Glauber dynamics of the Ising antiferromagnet in a field on the honeycomb bilayer

Every site of the honeycomb bilayer (each site has 3 in-plane bonds and 1 interlayer bond) has a spin + or −. A configuration's weight has a factor 3/5 per bond with equal spins and 3 per +. At rate 1 each site is redrawn given the rest. Bound the generator's least nonzero decay rate Δ, for all large periodic systems whose sides are multiples of 6 cells.

All bounds and ranges are rounded outwards (lower limits down, upper ones up). The percentage width comes from the printed bounds.

Dobrushin's bound. A one-site difference between two coupled copies heals at rate 1. It spreads to a neighbour no faster than its influence, the total variation by which it changes that neighbour's law. So Δ ≥ 1 − Σ influence. Throughout, outside neighbours are treated as independent, even if shared or adjacent, which only adds cases. A site's law, as one neighbour (the partner) changes, with one row for each value of its odds:
other neighbours | odds +:− without the partner | P(+) if the partner is +, − | influence
in-plane bond:
in-plane ++, interlayer + | 81:125 | 243/868, 27/52 | 675/2821
in-plane ++, interlayer − | 9:5 | 27/52, 3/4 | 3/13
in-plane +−, interlayer − | 5:1 | 3/4, 25/28 | 1/7
in-plane −−, interlayer − | 125:9 | 25/28, 625/652 | 75/1141
interlayer bond:
in-plane +++ | 81:125 | 243/868, 27/52 | 675/2821
in-plane ++− | 9:5 | 27/52, 3/4 | 3/13
in-plane +−− | 5:1 | 3/4, 25/28 | 1/7
in-plane −−− | 125:9 | 25/28, 625/652 | 75/1141
With the largest influences rounded up, 1 − (3·0.2393 + 1·0.2393) gives Δ ≥ 0.0428.

Pairs. Minus the generator is a sum H of projectors hₓ = 1 − (conditional average over site x), which commute unless adjacent, so H² ≥ H + Σ{h,h′} over bonds. Also {h,h′} ≥ −c(h + h′), with c the two sites' maximal correlation given the rest. The largest distinct values:
bond | their odds without each other | joint weights | c²
in-plane | 81:125, 81:125 | [[6561,16875], [16875,15625]] | 0.05725
interlayer | 81:125, 81:125 | [[6561,16875], [16875,15625]] | 0.05725
So the largest c on each bond equals the largest influence, and this gains nothing on Dobrushin.

The coefficient of h may depend on the other sites, which h leaves alone. An exact check shows {h,h′} + ah + a′h′ ≥ 0 with these a, listed by the site's odds without its partner, for partner +, −:
in-plane bond: 81:125 → 0.213, 0.256; 125:9 → 0.061, 0.181; 9:5 → 0.199, 0.299; 5:1 → 0.126, 0.265
interlayer bond: 81:125 → 0.213, 0.255; 125:9 → 0.055, 0.309; 9:5 → 0.198, 0.3; 5:1 → 0.127, 0.259
Over its bonds, a site's a add up, for example, to 3·0.213 + 0.213 = 0.852 amid in-plane +++, interlayer +; 3·0.199 + 0.255 = 0.852 amid in-plane +++, interlayer −; 0.256 + 2·0.199 + 0.198 = 0.852 amid in-plane ++−, interlayer +; 0.299 + 2·0.126 + 0.3 = 0.851 amid in-plane ++−, interlayer −; 2·0.299 + 0.126 + 0.127 = 0.851 amid in-plane +−−, interlayer +; 0.061 + 2·0.265 + 0.259 = 0.85 amid in-plane +−−, interlayer −; 3·0.265 + 0.055 = 0.85 amid in-plane −−−, interlayer +. The largest possible sum is 0.852, so Δ ≥ 0.148.

Clusters. A semidefinite program shares the products in H² among the bonds and the connected sets of k sites, so that each set's Σb{h,h′} + Σah is ≥ 0 for every boundary. Then Δ ≥ 1 − Σa, summed over the sets that contain a site.
k | shapes | boundary cases | Δ ≥ (each a constant) | Δ ≥ (each a depends on the neighbours) | unknowns in the latter | seconds
2 | 2 | 20 | 0.0428 | 0.151 | 16 | 0.04
3 | 2 | 98 | 0.0532 | 0.173 | 66 | 0.2
4 | 6 | 467 | 0.0986 | 0.185 | 175 | 8
Without the positive products of non-neighbours, k = 4 gives 0.174.

Upper bound. Δ ≤ ⟨H²⟩/⟨H⟩ for any test function. Take Σεₓuₓ, with u = 1, −1 on +, − and ε alternating in sign. With dₓ = hₓuₓ, the ratio is 1 + 2Σ_bonds Re(ε*ε′)⟨dd′⟩/Σ_sites |ε|²⟨d²⟩. Each average lies between its extremes over all boundary conditions of a surrounding patch:
patch | ⟨d²⟩ | ⟨dd′⟩ in-plane | ⟨dd′⟩ interlayer | Δ ≤
8 sites (0.03 s) | 0.542 to 0.857 | 0.096 to 0.206 | 0.114 to 0.195 | 0.531
10 sites (0.05 s) | 0.552 to 0.854 | 0.1 to 0.199 | 0.116 to 0.19 | 0.513
14 sites (0.08 s) | 0.571 to 0.84 | 0.105 to 0.189 | 0.121 to 0.179 | 0.481
20 sites (2 s) | 0.636 to 0.831 | 0.112 to 0.171 | 0.128 to 0.158 | 0.442
Per cell, the last is 1 + (−12·0.112 − 4·0.128)/(4·0.831). So 0.185 ≤ Δ ≤ 0.442, a width of 58% of the upper bound.